Magnetization steps of spins 1/2 on a polyhedron of 9 triangles and 3 pentagons

All 11 sites have spin s = 1/2. H = Σ J Sᵢ·Sⱼ over 21 bonds:
J = 1 on the path 1–2–…–11, 1–5, 1–7, 2–5, 2–10, 3–5, 4–6, 4–9, 5–7, 8–10, 8–11, 9–11
Bound the lowest energy E(S) of each total spin. With M the total Sᶻ, which M are provably the ground state's in H − hM?

Bounds on E(S) are rounded outwards (lower ones down, upper ones up), and the largest ε is rounded up. Gaps, steps and percentages come from the printed numbers.

The polarized state has E(11/2) = 21×0.25 = 5.25. A magnon Σ uᵢS⁻ᵢ lowers this by ε if εuᵢ = Σⱼ J sⱼ(uᵢ − uⱼ). Here Σⱼ J sⱼ is 1.5 on {1,3,6,11}, 2 on {2,4,7,8,9,10} and 3 on {5}, which leads to ε(ε − 2)²(ε² − 4ε + 13/4)²(ε⁴ − 9ε³ + (111/4)ε² − (131/4)ε + 165/16) = 0. The largest ε is the top root of ε⁴ − 9ε³ + (111/4)ε² − (131/4)ε + 165/16, just under 3.5686. Magnons are bosons whose hard cores and SᶻSᶻ repulsion (J > 0) only raise the energy, so E(11/2 − k) ≥ 5.25 − 3.5686k, and ε is the saturation field.

For S = 5/2, split H − (29/11)M into solvable pieces, whose minima add up to a lower bound. S(A) sums the spins on the sites A, and a ⊗ b → c gives the sizes of two spins and of their sum. M′ is a piece's own M:
  S₂·S₁₀ − M′ is least at 1/2 ⊗ 1/2 → 0: −3/4 − 1×0 = −3/4; likewise S₄·S₉ and S₇·S₈
  (6/11) S₂·S(1,3) − (9/11)M′ is least at 1/2 ⊗ 1 → 1/2: (6/11)×(−1) − (9/11)×(1/2) = −21/22; likewise S₄·S(3,6) and S₇·S(1,6)
  (1/11) S₅·S(1,3,6) − (2/11)M′ is least at 1/2 ⊗ 3/2 → 1: (1/11)×(−5/4) − (2/11)×1 = −13/44
  (1/11) S₅·S(2,4,7) is least at 1/2 ⊗ 3/2 → 1: (1/11)×(−5/4) = −5/44
  (5/22) S(1,2,5)² − (9/22)M′ is least at spin 1/2: (5/22)×(3/4) − (9/22)×(1/2) = −3/88; likewise S(1,5,7)², S(2,3,5)², S(3,4,5)², S(4,5,6)² and S(5,6,7)²
  (1/2) S(8,9,10,11)² − (18/11)M′ is least at spin 1: (1/2)×2 − (18/11)×1 = −7/11
Bonds in several pieces get their full J: 6/11 + 5/11 = 1 on 1–2; 2×5/11 + 1/11 = 1 on 1–5, 2–5 (and bonds equivalent by symmetry). The pieces' fields total 2×9/11 + 2×9/22 + 2/11 = 29/11 on 1, 3, 6; 1 + 9/11 + 2×9/22 = 29/11 on 2, 4, 7; 6×9/22 + 2/11 = 29/11 on 5; 18/11 + 1 = 29/11 on 8, 9, 10; 18/11 on 11. The field missing on single spins costs at most 1×(1/2) = 1/2. Subtract the squares' s(s+1) terms, 201/44. The sum is −3×3/4 − 3×21/22 − 13/44 − 5/44 − 6×3/88 − 7/11 − 1/2 − 201/44 = −503/44, so at M = S, E(S) ≥ −503/44 + (29/11)S.

A moment bound minimizes ⟨H⟩ requiring only ⟨O†O⟩ ≥ 0 for spin polynomials O of a given degree (at degree 3, scalars and vectors on connected sites), and that S² acts as S(S+1) in the moments used. From degree 2 it also uses two facts about a sector's lowest state: ⟨[H, Sᵢ·Sⱼ×Sₖ]⟩ = 0, and ⟨[O, [H, O]]⟩ ≥ 0 for O = Σ c Sᵢ·Sⱼ. At S = 5/2 the sizes are 16 (<0.1 s), 208 (0.2 s) and 886 (0.8 s) moments. Certified bounds on E(S), with the pieces retuned for each S:
S | multiplets | magnons ≥ | pieces ≥ | degree 1 ≥ | degree 2 ≥ | degree 3 ≥ | trial ≤
9/2 | 10 | 1.681 | 1.159 | −2.725 | 1.681 | 1.681 | 1.682
7/2 | 44 | −1.888 | −1.917 | −4.844 | −1.030 | −0.946 | −0.935
5/2 | 110 | −5.456 | −4.841 | −6.447 | −3.050 | −2.942 | −2.877
3/2 | 165 | −9.025 | −6.750 | −7.523 | −4.454 | −4.361 | −4.305
1/2 | 132 | −12.593 | −6.750 | −8.008 | −5.118 | −4.986 | −4.928

Relative to the spectrum's width, about 5.25 + 4.928 = 10.178, the worst gaps to the trial energies are 75% for magnons (at S = 1/2), 24% for pieces (at S = 3/2), 43% for degree 1 (at S = 9/2), 1.9% for degree 2 (at S = 1/2) and 0.64% for degree 3 (at S = 5/2).

M = S is lowest wherever its trial energy − hS is below the lower bound − hS′ of every other spin S′. That proves these steps below saturation:
  M = 1/2 between h = 0 and −4.361 + 4.928 = 0.567
  M = 3/2 between h = −4.305 + 4.986 = 0.681 and −2.942 + 4.305 = 1.363
  M = 5/2 between h = −2.877 + 4.361 = 1.484 and −0.946 + 2.877 = 1.931
  M = 7/2 between h = −0.935 + 2.942 = 2.007 and 1.681 + 0.935 = 2.616
  M = 9/2 between h = 1.682 + 0.946 = 2.628 and 5.25 − 1.682 = 3.568
The widest of these, at 9/11 of the full M, spans 26% of the saturation field.